The ground-state spin of Fe₈ as a sulfide-bridged trigonal prism with both ends capped

Sites 1, 3, 4, 5 are Fe³⁺ (s = 5/2); sites 2, 6, 7, 8 are Fe²⁺ (s = 2). H = Σ J Sᵢ·Sⱼ over 15 bonds (model values, cm⁻¹):
J = 300 on 1–3, 1–4, 3–4
J = 200 on 1–2, 2–3, 2–4, 5–6, 5–7, 5–8
J = 100 on 2–5, 3–6, 4–7, 6–7, 6–8, 7–8
Without diagonalizing, which total spin from 0 to 18 has the least energy E(S)? M is the total Sᶻ.

Bounds, including those in the coupled state's steps, are rounded outwards (lower ones down, upper ones up). Differences and the percentage come from the printed bounds.

Lieb–Mattis fails on the loop 1–2–3–1, with its 3 antiferromagnetic bonds. A best collinear state turns 3, 4, 5 down and frustrates 1–2, 3–4, 6–7, 6–8, 7–8, for an energy −14325 + 2×4075 = −6175 and |M| = 3.

S(A) sums the spins on the sites A, and a ⊗ b → c gives the sizes of two spins and of their sum. In a coupled state Sᵢ acts as gᵢS(A) (projection theorem), with g = 1 at first. Joining A to B adds the energy K times the product S(A)·S(B), where K = Σ J gᵢgⱼ over the bonds between them:
  Align S(2,6,7) to 6: g = 1/3, inner bonds 100×4 = 400.
  S₃ with S₄, 5/2 ⊗ 5/2 → 4: product (20 − 8.75 − 8.75)/2 = 1.25, K = 300, energy 375; g scales by 1/2 and 1/2.
  S₁ with S(3,4), 5/2 ⊗ 4 → 3/2: product (3.75 − 8.75 − 20)/2 = −12.5, K = 2×300×(1/2) = 300, energy −3750; g scales by (8.75 − 12.5)/3.75 = −1 and 2.
  S(1,3,4) with S(2,6,7), 3/2 ⊗ 6 → 9/2: product (24.75 − 3.75 − 42)/2 = −10.5, K = 200×(−1)×(1/3) + 2×200×(1/3) + 2×100×(1/3) = 400/3, energy −1400; g scales by (3.75 − 10.5)/24.75 = −3/11 and 14/11.
  S(1,2,3,4,6,7) with S₈, 9/2 ⊗ 2 → 11/2: product (35.75 − 24.75 − 6)/2 = 2.5, K = 2×100×(14/33) = 2800/33, energy 7000/33; g scales by (24.75 + 2.5)/35.75 = 109/143 and 34/143.
  S(1,2,3,4,6,7,8) with S₅, 11/2 ⊗ 5/2 → 3: product (12 − 35.75 − 8.75)/2 = −16.25, K = 100×(1526/4719) + 2×200×(1526/4719) + 200×(34/143) > 209.2392, energy < −3400.13.
So min E ≤ 400 + 375 − 3750 − 1400 + 7000/33 − 3400.13 < −7563.0, with S = 3. A matrix-product state certifies E(3) ≤ −7924.9. Any sector with a lower bound above that is out.

Split H − 735M into solvable pieces, whose minima add up to a lower bound. M′ is a piece's own M:
  80 S₃·S₆ − 120M′ is least at 5/2 ⊗ 2 → 1/2: 80×(−7) − 120×(1/2) = −620; likewise S₄·S₇
  10 S₅·S(2,6,7) is least at 5/2 ⊗ 6 → 7/2: 10×(−17.5) = −175
  30 S₅·S(2,6,8) − 120M′ is least at 5/2 ⊗ 6 → 7/2: 30×(−17.5) − 120×(7/2) = −945; likewise S₅·S(2,7,8)
  10 S₅·S(6,7,8) − 45M′ is least at 5/2 ⊗ 6 → 7/2: 10×(−17.5) − 45×(7/2) = −332.5
  30 S₅·S(2,6,7,8) is least at 5/2 ⊗ 8 → 11/2: 30×(−22.5) = −675
  20 S₆·S(3,5) is least at 2 ⊗ 5 → 3: 20×(−12) = −240; likewise S₇·S(4,5)
  50 S(1,3,4)² − 120M′ is least at spin 1/2: 50×0.75 − 120×(1/2) = −22.5
  100 S(1,2,3,4)² − 495M′ is least at spin 3/2: 100×3.75 − 495×(3/2) = −367.5
  50 S(5,6,7,8)² − 450M′ is least at spin 7/2: 50×15.75 − 450×(7/2) = −787.5
Bonds in several pieces get their full J: 200 + 100 = 300 on 1–3, 3–4; 3×30 + 10 = 100 on 2–5; 80 + 20 = 100 on 3–6; 100 + 2×30 + 20 + 2×10 = 200 on 5–6; 100 + 3×30 + 10 = 200 on 5–8 (and bonds equivalent by symmetry). The pieces' fields total 495 + 120 = 615 on 1; 495 + 2×120 = 735 on 2, 3, 4; 450 + 2×120 + 45 = 735 on 5, 6, 7, 8. The field missing on single spins costs at most 120×(5/2) = 300. Subtract the squares' s(s+1) terms, 5875. The sum is −2×620 − 175 − 2×945 − 332.5 − 675 − 2×240 − 22.5 − 367.5 − 787.5 − 300 − 5875 = −12145, so at M = S, E(S) ≥ −12145 + 735S. That reaches −7924.9 at S ≈ 5.74, and excludes S ≥ 6.

A moment bound minimizes ⟨H⟩ requiring only ⟨O†O⟩ ≥ 0 for spin polynomials O of a given degree (at degree 3, scalars and vectors on connected sites), and that S² acts as S(S+1) in the moments used. Optimality adds two facts about a sector's lowest state: ⟨[H, Sᵢ·Sⱼ×Sₖ]⟩ = 0, and ⟨[O, [H, O]]⟩ ≥ 0 for O = Σ c Sᵢ·Sⱼ. Certified bounds on E(S) (costs are for S = 3), with a dash where one wasn't run:
S | multiplets | degree 1 (18 moments, <0.1 s) ≥ | degree 2 (244, 0.3 s) ≥ | + optimality (244, 0.5 s) ≥ | + degree 3 (1510, 5 s) ≥ | trial ≤
0 | 1650 | −8627.0 | −7816.6 | – | – | –
1 | 4735 | −8952.3 | −7970.1 | −7951.5 | −7865.7 | –
2 | 7221 | −9095.4 | −8048.5 | −8026.1 | −7941.5 | −7919.6
3 | 8844 | −9157.6 | −8049.8 | −8024.4 | −7942.4 | −7924.9
4 | 9500 | −9134.7 | −7900.2 | −7888.3 | −7830.1 | −7827.1
5 | 9250 | −8907.0 | −7505.5 | – | – | –
The spins not listed are already excluded.

Degree 1 removes none; degree 2 removes S = 0, 4 and 5; optimality removes none; degree 3 removes S = 1. E(3) is enclosed to 17.5 cm⁻¹ (0.22% of 7924.9). The bounds don't decide between S = 2 and 3. The trial energy for S = 2 is 5.3 cm⁻¹ above that for 3, and E(2) is enclosed to 21.9.

Uncertified mean ⟨Sᶻᵢ⟩ at M = S = 3 in the last relaxation (trial state in brackets): 1.49 (1.61) on {1}, 1.62 (1.61) on {2}, −1.22 (−1.29) on {3,4}, −1.85 (−1.85) on {5}, 1.26 (1.21) on {6,7}, 1.65 (1.79) on {8}. Over all sites they add up to M, apart from rounding.